Foreseeing from small pieces where a 2-RDM bound needs help: 6 electrons in 7 orbitals of thionitrous acid

Thionitrous acid (HNOS, SMILES SN=O). Bond lengths in Å: N–O 1.20; S–H 1.34. We keep 6 electrons in 7 localized RHF/6-31G* orbitals, and freeze the other 26. Filled in the mean field: 1 = σ(S–H), 2 = π(N–O), 3 = p(S). Empty: 4 = π*(N–O), 5 = σ*(S–H), 6 = outer hybrid(S), 7 = outer hybrid′(S). Outer orbitals lie beyond the valence shells.

H = Σ h_pq E_pq + ½ Σ (pq|rs)(E_pq E_rs − δ_qr E_ps), where E_pq = a_p†a_q + b_p†b_q, and a and b annihilate up and down electrons. Our bounds are for this finite model, defined by these rounded integrals, with h_pq = h_qp, (pq|rs) = (qp|rs) = (rs|pq) and all others zero. Repulsion integrals under 8 were replaced by their mean field. All energies are in millihartree.
h11 = −2567, h22 = −2089, h33 = −2129, h44 = −1810, h55 = −1769, h66 = −1295, h77 = −1404, h15 = −128, h17 = 189, h23 = −57, h24 = −98, h26 = 17, h34 = 10, h36 = 285, h46 = −66, h57 = 12
(11|11) = 641, (11|22) = 204, (11|33) = 391, (11|44) = 242, (11|55) = 551, (11|66) = 395, (11|77) = 458, (22|22) = 592, (22|33) = 248, (22|44) = 551, (22|55) = 207, (22|66) = 220, (22|77) = 219, (33|33) = 451, (33|44) = 284, (33|55) = 374, (33|66) = 396, (33|77) = 431, (44|44) = 580, (44|55) = 239, (44|66) = 250, (44|77) = 254, (55|55) = 529, (55|66) = 364, (55|77) = 416, (66|66) = 384, (66|77) = 393, (77|77) = 456
(13|13) = 26, (15|15) = 134, (16|16) = 30, (17|17) = 59, (23|23) = 11, (24|24) = 172, (34|34) = 34, (35|35) = 19, (36|36) = 65, (37|37) = 68, (46|46) = 8, (56|56) = 33, (57|57) = 32, (67|67) = 16
(11|15) = −37, (11|17) = −110, (11|24) = 41, (11|34) = −40, (11|36) = −104, (11|46) = 26, (11|57) = −49, (22|15) = 22, (22|23) = −10, (22|24) = −61, (22|26) = −17, (22|34) = 77, (22|36) = −11, (33|15) = 70, (33|17) = −27, (33|24) = 39, (33|34) = −45, (33|36) = −80, (33|46) = 19, (33|57) = 10, (44|15) = 26, (44|17) = −10, (44|23) = 10, (44|24) = 26, (44|26) = −21, (44|34) = 76, (44|36) = −25, (44|46) = −8, (55|15) = −53, (55|17) = −67, (55|24) = 35, (55|34) = −37, (55|36) = −81, (55|46) = 20, (55|57) = −26, (66|15) = 64, (66|17) = −42, (66|24) = 33, (66|34) = −40, (66|36) = −80, (66|46) = 21, (77|15) = 59, (77|17) = −59, (77|24) = 38, (77|34) = −49, (77|36) = −85, (77|46) = 22, (77|57) = −9
(13|16) = −23, (13|35) = 19, (13|37) = 24, (13|56) = −24, (15|17) = −16, (15|34) = −13, (15|36) = −31, (15|46) = 8, (16|35) = −19, (16|37) = −19, (16|56) = 29, (17|36) = 28, (17|57) = 27, (23|24) = 40, (24|36) = −13, (24|46) = −16, (34|36) = 15, (35|37) = 20, (35|56) = −19, (36|46) = −16, (36|57) = 11, (37|47) = −17, (37|56) = −28

We want to raise a lower bound on the energy E of the lowest singlet. In a large molecule, trying every condition would be too slow. Can small pieces of it, as in the method of increments, tell us which to add? The variational 2-RDM (two-electron reduced density matrix) lower bound, or bootstrap, is a semidefinite program. Its unknowns are the one- and two-body moments (expectation values), and it minimizes ⟨H⟩ under conditions that the true state meets. The moments that it finds, the minimizer, need not be those of any state. They can be taken real, and averaged over spin rotations and the changes of orbitals' signs that leave H unchanged. We start with the sum rules ⟨N⟩ = 6, ⟨E_pq N⟩ = 6⟨E_pq⟩ and ⟨S²⟩ = 0, and with ⟨O†O⟩ ≥ 0 for every O that removes two electrons (the P condition), adds two (Q) or moves one (G). At each step we try several further conditions, and keep the cheapest that gains at least two thirds as much as the best.

For orbital 1, say, α1 = a1†a1, β1 = b1†b1, α1′ = 1 − α1, n1 = E11, m1 = 2 − n1, S1 is its spin, and z1, s1 and d1 project on zero, single and double occupation. A configuration lists the number of electrons in each orbital. The upper bound comes from a trial state, here the lowest singlet eigenvector, at −8653.069. Its main configurations, with their weights rounded down, are 2220000 93.5%, 2022000 4.3%, 0220200 0.77%, 2121000 0.22%, 2200002 0.18%, 2200020 0.15%. Numbers are computed in floating point unless they are called proved. Proved bounds are rounded outwards. Unproved energies and gains can be off by 1 in their last digit, as we round them so that they add up. Working uses the printed numbers, an expectation value given without working uses the unrounded moments, and a 0 may be a small number rounded.

We group each empty orbital with the filled one with which it has the largest exchange integral (pq|pq), which gives {1,5}, {2,4} and {3,6,7}. A piece is a few of these groups, with the other orbitals frozen at their mean-field occupations. P, Q and G are exact for two electrons or two holes, so the error starts with pairs of groups. We compare them with the lowest singlet of each such piece that has two to four empty orbitals.
piece | filled orbitals | largest integral that excites both | gap
{1,2,4,5} | σ(S–H) and π(N–O) | none | 0.179
{1,3,5,6,7} | σ(S–H) and p(S) | (15|36) = −31 | 1.473
{2,3,4,6,7} | π(N–O) and p(S) | (24|36) = −13 | 0.493
If these errors simply added, the whole bound's would be 2.145.

Step 1. P, Q and G give −8657.373, which leaves a gap of 4.304. We show a few of the moments, rounded, in units of 10⁻⁴. We mostly pick ones that differ a lot from the trial state's, or that a test below depends on.
moment | meaning | trial state | minimizer
m1m2 | holes in σ(S–H) times holes in π(N–O) | 20 | 325
m2m3 | holes in π(N–O) times holes in p(S) | 18 | 260
m2n4 | holes in π(N–O) times electrons in π*(N–O) | 1813 | 1838
m2n5 | holes in π(N–O) times electrons in σ*(S–H) | 18 | 366
n4n5 | electrons in π*(N–O) times electrons in σ*(S–H) | 22 | 348
E32² | a pair from π(N–O) to p(S) | 99 | 182
E43² | a pair from p(S) to π*(N–O) | −467 | −885
Against the trial state, the minimizer changes the terms of H that move no electrons by +5.50. Among the others, it saves most on moving a pair from p(S) to π*(N–O) (−1.42), then a pair from σ(S–H) to outer hybrid′(S) (−1.36), then two electrons from σ(S–H) and p(S) to outer hybrid(S) and outer hybrid′(S) (−1.12).
With K = n4 + n5 + n6 + n7 electrons excited, ⟨K(K − 1)⟩/⟨K⟩ would be 1 for double excitations alone. It is 1.03 in the trial state and 1.97 in the minimizer, whose excitations come in larger bunches.

To find the numbered tests, we scan thousands of simple inequalities at the minimizer, and pick a few that it breaks, favouring short ones with a large estimated gain.

Erdahl's T2 condition is ⟨O†O + OO†⟩ ≥ 0 for any sum O of products of a creator followed by two annihilators. The three-body terms cancel.
(1) This tests the amplitude for moving a pair from π(N–O) to p(S) with the T2 operators u = b3†a2a4, v = b4†a2a4 and w = b2†a3a4, writing (u,v) for ⟨u†v + vu†⟩.
(u,u) = ⟨α2β3′α4 + α2′β3α4′⟩ = ⟨½ m2 − ¼ m2m3 − ¼ m2n4 + ¼ m3n4 + ⅓ S2·S3 + ⅓ S2·S4 + ⅓ S3·S4⟩ = ½(935) − ¼(260) − ¼(1838) + ¼(313) + ⅓(−2) + ⅓(−19) + ⅓(−5) ≈ 12.6
(v,v) = ⟨α2α4β4′ + α2′α4′β4⟩ = ⟨½ n4 − d4 + ⅔ S2·S4⟩ = ½(958) − 465 + ⅔(−19) ≈ 1.3
(w,w) = ⟨β2′α3α4 + β2α3′α4′⟩ = ⟨½ m3 − ¼ m2m3 + ¼ m2n4 − ¼ m3n4 + ⅓ S2·S3 + ⅓ S2·S4 + ⅓ S3·S4⟩ = ½(207) − ¼(260) + ¼(1838) − ¼(313) + ⅓(−2) + ⅓(−19) + ⅓(−5) ≈ 411
(u,v) = ⟨b4†b3α2′ − b4†b3α4⟩ = ⟨−½ E43n4 + ⅓ E43m2 − ⅙ E42E23⟩ = −½(9) + ⅓(40) − ⅙(−6) ≈ 9.8
(u,w) = ⟨−a3†b3†b2a2⟩ = ⟨−½ E32²⟩ = −½(182) = −91
(v,w) = ⟨−a3†b4†b2a2⟩ = ⟨−½ E32E42⟩ = −½(−50) = 25
For O = 4u − 4v + w, (O,O) = 16(12.6) + 16(1.3) + 411 − 32(9.8) + 8(−91) − 8(25) ≈ −608, which is impossible. The trial state gives 126.

(2) An odd number of electrons in σ(S–H), π(N–O) and π*(N–O) leaves a net spin. With Y = m1 − m2 + n4 − 1 and T = S1 − S2 − S4, Y + 2Tz is odd, so its square is at least 1, and averaging over rotations gives 3Y² + 4T² ≥ 3.
⟨Y²⟩ = ⟨1 − m1 + 3 m2 − n4 + 2 z1 + 2 z2 + 2 d4 − 2 m1m2 + 2 m1n4 − 2 m2n4⟩ = 10000 − 224 + 3(935) − 958 + 2(105) + 2(448) + 2(465) − 2(325) + 2(291) − 2(1838) = 9915
⟨T²⟩ = ⟨¾ s1 + ¾ s2 + ¾ s4 − 2 S1·S2 − 2 S1·S4 + 2 S2·S4⟩ = ¾(13) + ¾(39) + ¾(28) − 2(7) − 2(−2) + 2(−19) = 12
⟨3Y² + 4T² − 3⟩ = 3(9915) + 4(12) − 30000 = −207, which is impossible. The trial state gives 31.

T1 is like T2, but for products of three annihilators. Braces limit O to some orbitals. Doublet or quartet limits O to that spin.
A condition's cost is its number of Lagrange multipliers: one for an equation or inequality, and r(r + 1)/2 for each spin block with r rows, which makes 3724 for P, Q and G. Its gain is the rise in the bound when we add it and solve again. Its gain in its piece is defined in the same way, for the piece made of its own orbitals, with the conditions kept so far that lie there.
condition | cost | gain in its piece | gain
T1 on {1,2,4,5} | 220 | 0.095 | 0.055
quartet T2 on {1,2,4,5} | 300 | 0.095 | 0.088
T1 on {1,3,5,6,7} | 875 | 1.256 | 1.152
T1 on {2,3,4,6,7} | 875 | 0.465 | 1.121
quartet T2 on {1,3,5,6,7} | 1275 | 1.393 | 1.573
quartet T2 on {2,3,4,6,7} | 1275 | 0.481 | 0.942
We keep T1 on {1,3,5,6,7}, and the gap falls to 3.152.

Step 2.
moment | meaning | trial state | minimizer
m1n4 | holes in σ(S–H) times electrons in π*(N–O) | 23 | 356
m2m3 | holes in π(N–O) times holes in p(S) | 18 | 225
m2n5 | holes in π(N–O) times electrons in σ*(S–H) | 18 | 343
m3n4 | holes in p(S) times electrons in π*(N–O) | 60 | 287
E43² | a pair from p(S) to π*(N–O) | −467 | −821
⟨K(K − 1)⟩/⟨K⟩ is 1.94, against 1.03 in the trial state.

The negative eigenvalues of the whole T1 matrix, over spin orbitals, add up to −1014 in those units, with most weight on products of the orbitals 144 (12%), 225 (11%), 234 (8%) and 344 (7%). Those of T2 add up to −5947, led by 4†25 (8%), 2†14 (7%), 2†34 (5%) and 4†24 (3%).

(3) This tests the amplitude for moving two electrons from p(S) to π(N–O) and π*(N–O) with the T2 operators u = b3†a2a4, v = b4†a2a4 and w = b4†a3a4.
(u,u) = ⟨α2β3′α4 + α2′β3α4′⟩ = ⟨½ m2 − ¼ m2m3 − ¼ m2n4 + ¼ m3n4 + ⅓ S2·S3 + ⅓ S2·S4 + ⅓ S3·S4⟩ = ½(935) − ¼(225) − ¼(1836) + ¼(287) + ⅓(−1) + ⅓(−19) + ⅓(−7) = 15
(v,v) = ⟨α2α4β4′ + α2′α4′β4⟩ = ⟨½ n4 − d4 + ⅔ S2·S4⟩ = ½(959) − 464 + ⅔(−19) ≈ 2.8
(w,w) = ⟨α3α4β4′ + α3′α4′β4⟩ = ⟨½ n4 − d4 + ⅔ S3·S4⟩ = ½(959) − 464 + ⅔(−7) ≈ 10.8
(u,v) = ⟨b4†b3α2′ − b4†b3α4⟩ = ⟨−½ E43n4 + ⅓ E43m2 − ⅙ E42E23⟩ = −½(9) + ⅓(44) − ⅙(0) ≈ 10.2
(u,w) = ⟨−a2†b4†b3a3⟩ = ⟨−½ E23E43⟩ = −½(25) = −12.5
(v,w) = ⟨a3†a2α4 − a3†a2β4⟩ = ⟨−⅙ E32n4 − ⅓ E42E34⟩ = −⅙(163) − ⅓(−95) = 4.5
For O = u − v + w, (O,O) = 15 + 2.8 + 10.8 − 2(10.2) + 2(−12.5) − 2(4.5) = −25.8, which is impossible. The trial state gives 6.2.

(4) An odd number of electrons in π(N–O), p(S) and π*(N–O) leaves a net spin. With Y = m2 + m3 − n4 − 1 and T = S2 + S3 + S4, Y + 2Tz is odd, so 3Y² + 4T² ≥ 3.
⟨Y²⟩ = ⟨1 − m2 − m3 + 3 n4 + 2 z2 + 2 z3 + 2 d4 + 2 m2m3 − 2 m2n4 − 2 m3n4⟩ = 10000 − 935 − 188 + 3(959) + 2(448) + 2(76) + 2(464) + 2(225) − 2(1836) − 2(287) = 9934
⟨T²⟩ = ⟨¾ s2 + ¾ s3 + ¾ s4 + 2 S2·S3 + 2 S2·S4 + 2 S3·S4⟩ = ¾(39) + ¾(37) + ¾(30) + 2(−1) + 2(−19) + 2(−7) = 25.5
⟨3Y² + 4T² − 3⟩ = 3(9934) + 4(25.5) − 30000 = −96, which is impossible. The trial state gives 0.1.

T2′ extends T2 by letting each of its two squares add its own single annihilators, on any of the same orbitals, to O.
condition | cost | gain in its piece | gain
T1 on {1,2,4,5} | 220 | 0.095 | 0.040
T1 on {2,3,4,6,7} | 875 | 0.465 | 0.850
quartet T2 on {1,3,5,6,7} | 1275 | 0.149 | 0.569
quartet T2 on {2,3,4,6,7} | 1275 | 0.481 | 0.891
T2′ on {1,2,4,5} | 2928 | 0.178 | 0.081
We keep T1 on {2,3,4,6,7}, and the gap falls to 2.302.

Step 3. The unit is now 10⁻⁵.
moment | meaning | trial state | minimizer
d7 | outer hybrid′(S) doubly occupied | 245 | 342
m1m2 | holes in σ(S–H) times holes in π(N–O) | 197 | 3436
m1n4 | holes in σ(S–H) times electrons in π*(N–O) | 233 | 3625
S6·S7 | spin correlation of outer hybrid(S) and outer hybrid′(S) | 36 | 44
E71² | a pair from σ(S–H) to outer hybrid′(S) | −4550 | −5916
⟨K(K − 1)⟩/⟨K⟩ is 1.73, against 1.03 in the trial state.

(5) The spin of outer hybrid(S) can couple to outer hybrid′(S) only while that holds one electron, and S6·S7 is −¾ in a singlet and ¼ in a triplet. So S6·S7 ≤ ¼ s7.
⟨¼ s7 − S6·S7⟩ = ¼(122) − 44 = −13.5, which is impossible. The trial state gives 22.2.

We can ask that a few orbitals have a positive reduced density matrix, with only the electron numbers and spins that the other orbitals can complete. Its higher moments are new unknowns, shared with any other condition on those orbitals.
condition | cost | gain in its piece | gain
quartet T2 on {1,2,4,5} | 300 | 0.095 | 0.054
density matrix of {1,2,4,5} | 902 | 0.179 | 0.185
quartet T2 on {1,3,5,6,7} | 1275 | 0.149 | 0.787
quartet T2 on {2,3,4,6,7} | 1275 | 0.017 | 0.210
The last addition has raised the gain of quartet T2 on {1,3,5,6,7} from 0.569 to 0.787. We keep quartet T2 on {1,3,5,6,7}, and the gap falls to 1.515.

Step 4. The unit is now 10⁻⁴.
moment | meaning | trial state | minimizer
m1m2 | holes in σ(S–H) times holes in π(N–O) | 20 | 353
m2n5 | holes in π(N–O) times electrons in σ*(S–H) | 18 | 348
E42² | a pair from π(N–O) to π*(N–O) | −4112 | −4119
E73² | a pair from p(S) to outer hybrid′(S) | −870 | −924
E41E53 | electrons from σ(S–H) to π*(N–O) and from p(S) to σ*(S–H) | −160 | −464
Against the trial state, the minimizer changes the terms of H that move no electrons by +2.19. Among the others, it saves most on moving two electrons from σ(S–H) and p(S) to π*(N–O) and σ*(S–H) (−0.53), then a pair from p(S) to outer hybrid′(S) (−0.37), then a pair from σ(S–H) to σ*(S–H) (−0.37).
⟨K(K − 1)⟩/⟨K⟩ is 1.70, against 1.03 in the trial state.

The negative eigenvalues of T1 add up to −849, led by 225 (15%), 144 (14%), 245 (6%) and 124 (6%). Those of T2 add up to −4548, led by 2†14 (10%), 4†25 (10%), 4†24 (3%) and 1†22 (3%).

(6) This tests the amplitude for moving a pair from π(N–O) to π*(N–O) with the T2 operators u = b1†a2b2 and v = b1†a4b4.
(u,u) = ⟨β1′α2β2 + β1α2′β2′⟩ = ⟨½ m1 + z2 − ½ m1m2⟩ = ½(220) + 448 − ½(353) = 381.5
(v,v) = ⟨β1′α4β4 + β1α4′β4′⟩ = ⟨1 − ½ m1 − n4 + d4 + ½ m1n4⟩ = 10000 − ½(220) − 955 + 459 + ½(350) = 9569
(u,v) = ⟨a4†b4†b2a2⟩ = ⟨½ E42²⟩ = ½(−4119) = −2059.5
For O = 5u + v, (O,O) = 25(381.5) + 9569 + 10(−2059.5) = −1488.5, which is impossible. The trial state gives 2363.

condition | cost | gain in its piece | gain
T1 on {1,2,4,5} | 220 | 0.095 | 0.058
quartet T2 on {2,3,4,6,7} | 1275 | 0.017 | 0.078
T2′ on {1,2,4,5} | 2928 | 0.178 | 0.105
We keep quartet T2 on {2,3,4,6,7}, and the gap falls to 1.437.

Step 5.
moment | meaning | trial state | minimizer
m1m2 | holes in σ(S–H) times holes in π(N–O) | 20 | 339
m2n5 | holes in π(N–O) times electrons in σ*(S–H) | 18 | 347
n4n5 | electrons in π*(N–O) times electrons in σ*(S–H) | 22 | 335
E51² | a pair from σ(S–H) to σ*(S–H) | −1795 | −1821
E41E53 | electrons from σ(S–H) to π*(N–O) and from p(S) to σ*(S–H) | −160 | −450
⟨K(K − 1)⟩/⟨K⟩ is 1.67, against 1.03 in the trial state.

(7) This tests the amplitude for moving a pair from π(N–O) to π*(N–O) with the T2 operators u = b4†a2a5 and v = b2†a4a5.
(u,u) = ⟨α2β4′α5 + α2′β4α5′⟩ = ⟨½ n5 + ¼ m2n4 − ¼ m2n5 − ¼ n4n5 + ⅓ S2·S4 + ⅓ S2·S5 + ⅓ S4·S5⟩ = ½(211) + ¼(1830) − ¼(347) − ¼(335) + ⅓(−19) + ⅓(−5) + ⅓(−1) ≈ 384
(v,v) = ⟨β2′α4α5 + β2α4′α5′⟩ = ⟨1 − ½ m2 − ½ n4 − ½ n5 + ¼ m2n4 + ¼ m2n5 + ¼ n4n5 + ⅓ S2·S4 + ⅓ S2·S5 + ⅓ S4·S5⟩ = 10000 − ½(935) − ½(957) − ½(211) + ¼(1830) + ¼(347) + ¼(335) + ⅓(−19) + ⅓(−5) + ⅓(−1) ≈ 9568
(u,v) = ⟨−a4†b4†b2a2⟩ = ⟨−½ E42²⟩ = −½(−4121) = 2060.5
For O = 5u − v, (O,O) = 25(384) + 9568 − 10(2060.5) = −1437, which is impossible. The trial state gives 2212.

condition | cost | gain in its piece | gain
quartet T2 on {1,2,4,5} | 300 | 0.095 | 0.051
T2′ on {1,2,4,5} | 2928 | 0.178 | 0.107
T2′ on {1,3,5,6,7} | 10455 | 0.066 | 0.438
T2′ on {2,3,4,6,7} | 10455 | 0.011 | 0.186
We keep T2′ on {1,3,5,6,7}, and the gap falls to 0.999.

Step 6.
moment | meaning | trial state | minimizer
m1m2 | holes in σ(S–H) times holes in π(N–O) | 20 | 380
m1n4 | holes in σ(S–H) times electrons in π*(N–O) | 23 | 386
m2n5 | holes in π(N–O) times electrons in σ*(S–H) | 18 | 356
E51² | a pair from σ(S–H) to σ*(S–H) | −1795 | −1819
E51E43 | electrons from σ(S–H) to σ*(S–H) and from p(S) to π*(N–O) | 334 | 516
⟨K(K − 1)⟩/⟨K⟩ is 1.67, against 1.03 in the trial state.

The negative eigenvalues of T1 add up to −680, led by 144 (22%), 225 (20%), 146 (8%) and 235 (8%). Those of T2 add up to −3760, led by 2†14 (16%), 4†25 (14%), 1†22 (4%) and 4†24 (4%).

condition | cost | gain in its piece | gain
T1 on {1,2,4,5} | 220 | 0.095 | 0.058
density matrix of {1,2,4,5} | 902 | 0.179 | 0.148
T2′ on {2,3,4,6,7} | 10455 | 0.011 | 0.116
We keep the density matrix of {1,2,4,5}, and the gap falls to 0.851.

At four of the six steps, a condition with the largest gain in its piece also gained most in the whole. These six additions cost 15657. Leaving out each addition in turn would lose 0.000, 0.210, 0.000, 0.071, 0.443 and 0.148. So quartet T2 on {1,3,5,6,7}, for one, could now be dropped. For comparison, P, Q and G would leave 1.383 with all of T1 at a cost of 6958, or 0.041 with all of T2′ at a cost of 74781.

For the conditions that we kept, the Lagrange multipliers write H as a constant plus terms with nonnegative expectation values (a sum-of-squares certificate, too long to print). Rounding them and the trial state, checking in exact arithmetic and rounding the result outwards proves −8653.920 ≤ E ≤ −8653.069.
Evaluating the certificate in the trial state shows where the remaining gap is, rounded so as to add up: 0.052 in P, 0.055 in Q, 0.339 in G, 0.109 in T1 on {2,3,4,6,7}, 0.006 in quartet T2 on {1,3,5,6,7}, 0.043 in quartet T2 on {2,3,4,6,7}, 0.222 in T2′ on {1,3,5,6,7} and 0.025 in the density matrix of {1,2,4,5}. The other condition has under 0.001.